Sharing the kinetic energy among the terms of the potential −10/√r + r⁴

In the continuum in three dimensions, H = −∇² + V(r) (ħ = 1, mass ½), with V(r) = −10/√r + r⁴. Bound the lowest level E for ℓ = 0, ℓ = 4 and ℓ = 6 by splitting H into two one-term problems. Errors, in brackets, are relative to the kinetic energy.

Bounds are rounded outwards (lower ones down, upper ones up), and the scaled levels ε are rounded down. Errors come from the printed numbers.

Give each term a share x of T = −∇². The lowest level of a sum is at least the sum of the lowest levels, which by scaling are 10^(4/3) ε/x^(1/3) for −10/√r and x^(2/3) ε for r⁴. Each ε is the level for coefficients of unit size. It depends on λ, where the centrifugal term is (λ² − ¼)/r². Validated node counts bound ε from below. The best shares make ⟨T⟩ equal in the pieces' own ground states. Next, λ²/r² can have its own shares y, so that a piece's kinetic part is proportional to x(−d²/dr² − 1/(4r²)) + yλ²/r², and its own λ is λ√(y/x). The best y make the pieces agree on ⟨1/r²⟩ too. Moments are uncertified, as is a piece's slack, which is its energy in the true state minus its lowest level. Errors are measured from the middle of the true level's interval.

For ℓ = 0, λ = 0.5, and the true level has −8.7034 < E < −8.7033, ⟨T⟩ ≈ 4.43 and ⟨1/r²⟩ ≈ 7.20. With ε = −0.438042 and 3.79967, equal shares give −11.890 + 2.394, or E ≥ −9.50 (18%), and ⟨T⟩ ≈ 7.93 and 3.19. Shares 0.793 and 0.207 give −10.196 + 1.330, or E ≥ −8.87 (3.8%), with ⟨T⟩ ≈ 4.29 and 4.28, and ⟨1/r²⟩ ≈ 7.60 and 5.17. With both kinds of share:
term | x | y | own λ | ε | level | ⟨1/r²⟩ | share of slack
−10/√r | 0.71 | 0.89 | 0.55980 | −0.423206 | −10.220 | 7.22 | 43%
r⁴ | 0.29 | 0.11 | 0.30794 | 3.22295 | 1.412 | 7.23 | 57%
This sums to E ≥ −8.81 (2.4%), so y removes 36% of the error. The radial function exp(−½(r/b)²) has ⟨H⟩ ≈ 1.5/b² − 10.2277/√b + 3.75b⁴. At b = 0.594 that is 4.251 − 13.270 + 0.467, so E ≤ −8.55 (3.5%). The radial function exp(−½(r/b)^1.5) has ⟨H⟩ ≈ 0.846324/b² − 9.02745/√b + 14.7114b⁴. At b = 0.435 that is 4.4726 − 13.6874 + 0.5268, so E ≤ −8.688 (0.35%).

For ℓ = 4, λ = 4.5, and the true level has 10.96417 < E < 10.96418, ⟨T⟩ ≈ 13.6 and ⟨1/r²⟩ ≈ 0.538. With ε = −0.159171 and 19.3012, equal shares give −4.32 + 12.16, or E ≥ 7.8 (23%), and ⟨T⟩ ≈ 2.88 and 16.2. Shares 0.156 and 0.844 give −6.3702 + 17.2377, or E ≥ 10.867 (0.71%), with ⟨T⟩ ≈ 13.6 and 13.6, and ⟨1/r²⟩ ≈ 0.591 and 0.531. With both kinds of share:
term | x | y | own λ | ε | level | ⟨1/r²⟩
−10/√r | 0.054 | 0.179 | 8.1930 | −0.110793 | −6.31511 | 0.540
r⁴ | 0.946 | 0.821 | 4.1922 | 17.9243 | 17.27307 | 0.538
This sums to E ≥ 10.9579 (0.046%), so y removes 94% of the error. The radial function r⁴ exp(−½(r/b)^2.3) has ⟨H⟩ ≈ 7.87265/b² − 7.326325/√b + 17.2123b⁴. At b = 0.76 that is 13.62993 − 8.40387 + 5.74240, so E ≤ 10.9685 (0.032%).

For ℓ = 6, λ = 6.5, and the true level has 21.00223 < E < 21.00224, ⟨T⟩ ≈ 19.9 and ⟨1/r²⟩ ≈ 0.400. With ε = −0.127737 and 28.8151, equal shares give −3.47 + 18.15, or E ≥ 14.6 (32%), and ⟨T⟩ ≈ 2.31 and 24.2. Shares 0.0995 and 0.9005 give −5.9389 + 26.8705, or E ≥ 20.931 (0.36%), with ⟨T⟩ ≈ 19.9 and 19.9, and ⟨1/r²⟩ ≈ 0.430 and 0.397. With both kinds of share:
term | x | y | own λ | ε | level | ⟨1/r²⟩
−10/√r | 0.031 | 0.111 | 12.300 | −0.0858413 | −5.88720 | 0.399
r⁴ | 0.969 | 0.889 | 6.2259 | 27.4569 | 26.88648 | 0.400
This sums to E ≥ 20.9992 (0.015%), so y removes 96% of the error. The radial function r⁶ exp(−½(r/b)^2.3) has ⟨H⟩ ≈ 11.13614/b² − 6.79373/√b + 28.61359b⁴. At b = 0.748 that is 19.90359 − 7.85520 + 8.95733, so E ≤ 21.0058 (0.018%).